Necessary and sufficient conditions for the well r e^(−r) + 12e^(−4r) to bind

In the continuum in three dimensions, H = −∇² − g v(r) (ħ = 1, mass ½), with v(r) = r e^(−r) + 12e^(−4r). For angular momenta ℓ = 0, 1, 2, 3, 4, 7 and 12, bound the coupling at which the first bound state appears.

Bounds and their coefficients are rounded outwards (lower bounds down, sufficient couplings up). The table of lower bounds and the errors come from the printed numbers.

With t = ln r and λ = ℓ + ½, a sector binds exactly when some w(t), which stands for √r times the radial function, has ∫(w′² + λ²w²) dt < g∫q w² dt, where q = r²v. Hölder's inequality and the sharp Sobolev inequality on the line then require g^p I(p) ≥ C(2λ)^(2p−1), with I(p) = ∫q^p dt and C = p^p Γ(p)²/((p − 1)^(p−1) Γ(2p)) (Glaser–Martin–Grosse–Thirring). p = 1 is Bargmann's condition.

I(1) = ∫ [r²e^(−r) + 12r e^(−4r)] dr = 2 + 3/4 = 11/4 = 2.75, so g ≥ 8λ/11
I(5/4) = ∫ r^(3/2) (r e^(−r) + 12e^(−4r))^(5/4) dr ≈ 2.54245, so g ≥ 1.2222λ^(6/5)
I(3/2) = ∫ r²(r e^(−r) + 12e^(−4r))^(3/2) dr ≈ 2.40774, so g ≥ 1.4215λ^(4/3)
I(2) = ∫ [r⁵e^(−2r) + 24r⁴e^(−5r) + 144r³e^(−8r)] dr = 15/8 + 576/3125 + 27/128 = 908103/400000 ≈ 2.27026, so g ≥ 1.5327λ^(3/2)
I(3) = ∫ [r⁸e^(−3r) + 36r⁷e^(−6r) + 432r⁶e^(−9r) + 1728r⁵e^(−12r)] dr = 4480/2187 + 35/324 + 1280/19683 + 5/72 = 360745/157464 ≈ 2.29097, so g ≥ 1.4647λ^(5/3)
I(4) = ∫ [r¹¹e^(−4r) + 48r¹⁰e^(−7r) + 864r⁹e^(−10r) + 6912r⁸e^(−13r) + 20736r⁷e^(−16r)] dr ≈ 2.54928, so g ≥ 1.3579λ^(7/4)
I(6) = ∫ [r¹⁷e^(−6r) + 72r¹⁶e^(−9r) + 2160r¹⁵e^(−12r) + 34560r¹⁴e^(−15r) + 311040r¹³e^(−18r) + 1492992r¹²e^(−21r) + 2985984r¹¹e^(−24r)] dr ≈ 3.62779, so g ≥ 1.2036λ^(11/6)
p → ∞ is Hardy's bound. q peaks at r ≈ 3.00, where dq/dr = −r²(r − 3)e^(−r) − 24r(2r − 1)e^(−4r) vanishes, and q ≤ 1.345 gives g ≥ 200λ²/269.

The resulting lower bounds on g are:
ℓ | p = 1 | 5/4 | 3/2 | 2 | 3 | 4 | 6 | ∞
0 | 0.363 | 0.531 | 0.564 | 0.541 | 0.461 | 0.403 | 0.337 | 0.185
1 | 1.09 | 1.98 | 2.44 | 2.81 | 2.878 | 2.76 | 2.53 | 1.67
2 | 1.81 | 3.67 | 4.82 | 6.05 | 6.74 | 6.74 | 6.45 | 4.64
3 | 2.54 | 5.49 | 7.55 | 10.0 | 11.81 | 12.16 | 11.96 | 9.10
4 | 3.27 | 7.43 | 10.5 | 14.6 | 17.9 | 18.87 | 18.96 | 15.0
7 | 5.45 | 13.7 | 20.8 | 31.4 | 42.0 | 46.1 | 48.39 | 41.8
12 | 9.09 | 25.3 | 41.2 | 67.7 | 98.6 | 112 | 123.4 | 116

As v never rises, the s wave also needs √g ∫√v dr ≥ π/2 (Calogero–Cohn), and ∫√v dr ≈ 3.67616 gives g ≥ 0.182. Martin's s-wave condition is g² ∫v dr ∫r²v dr ≥ 1. Here ∫v dr = 1 + 3 = 4 and ∫r²v dr = 6 + 3/8 = 51/8 = 6.375, so g ≥ 0.198.

Any trial w gives a sufficient coupling, the left side's integral over the right's. Calogero's has a kink at r = R, and the Sobolev optimizers are smooth.
ℓ = 0: √min(r/R, R/r) with R = 2.5 gives 1/1.4500, or 0.690. √sech(ln(r/2.1)) gives (3π/8)/2.01257, or 0.5854.
ℓ = 1: min(r/R, R/r)^(3/2) with R = 2.8 gives 3/0.73867, or 4.07. sech(3 ln(r/2.6)/2) gives 4/1.32725, or 3.014.
ℓ = 2: min(r/R, R/r)^(5/2) with R = 2.9 gives 5/0.49079, or 10.19. sech²(5 ln(r/2.7)/4) gives 8/1.15904, or 6.903.
ℓ = 3: min(r/R, R/r)^(7/2) with R = 2.9 gives 7/0.36463, or 19.2. sech³(7 ln(r/2.8)/6) gives (64/5)/1.04196, or 12.285.
ℓ = 4: min(r/R, R/r)^(9/2) with R = 3 gives 9/0.28902, or 31.2. sech³(3 ln(r/2.9)/2) gives (576/35)/0.856798, or 19.208.
ℓ = 7: min(r/R, R/r)^(15/2) with R = 3 gives 15/0.17705, or 84.8. sech⁵(3 ln(r/2.9)/2) gives (2560/77)/0.681956, or 48.76.
ℓ = 12: min(r/R, R/r)^(25/2) with R = 3 gives 25/0.10709, or 234. sech⁸(25 ln(r/3)/16) gives (163840/2431)/0.527124, or 127.86.

A validated node count gives the true thresholds, and relative errors are measured from the middle of its interval. The table has them for the better upper bound and for the best finite p above. Its last columns share out the latter's loss, unless that is negligible, between the two inequalities, in the true state (uncertified).
ℓ | between | upper bound's error | p | its error | Hölder's share | Sobolev's
0 | 0.58052 and 0.58053 | 0.84% | 3/2 | 2.8% | 77% | 23%
1 | 2.9714 and 2.9715 | 1.4% | 3 | 3.1% | 71% | 29%
2 | 6.8787 and 6.8788 | 0.35% | 4 | 2.0% | 68% | 32%
3 | 12.2654 and 12.2655 | 0.16% | 4 | 0.86% | 85% | 15%
4 | 19.1315 and 19.1316 | 0.40% | 6 | 0.90% | 60% | 40%
7 | 48.630 and 48.631 | 0.27% | 6 | 0.49% | 68% | 32%
12 | 127.513 and 127.514 | 0.27% | 6 | 3.2% | 56% | 44%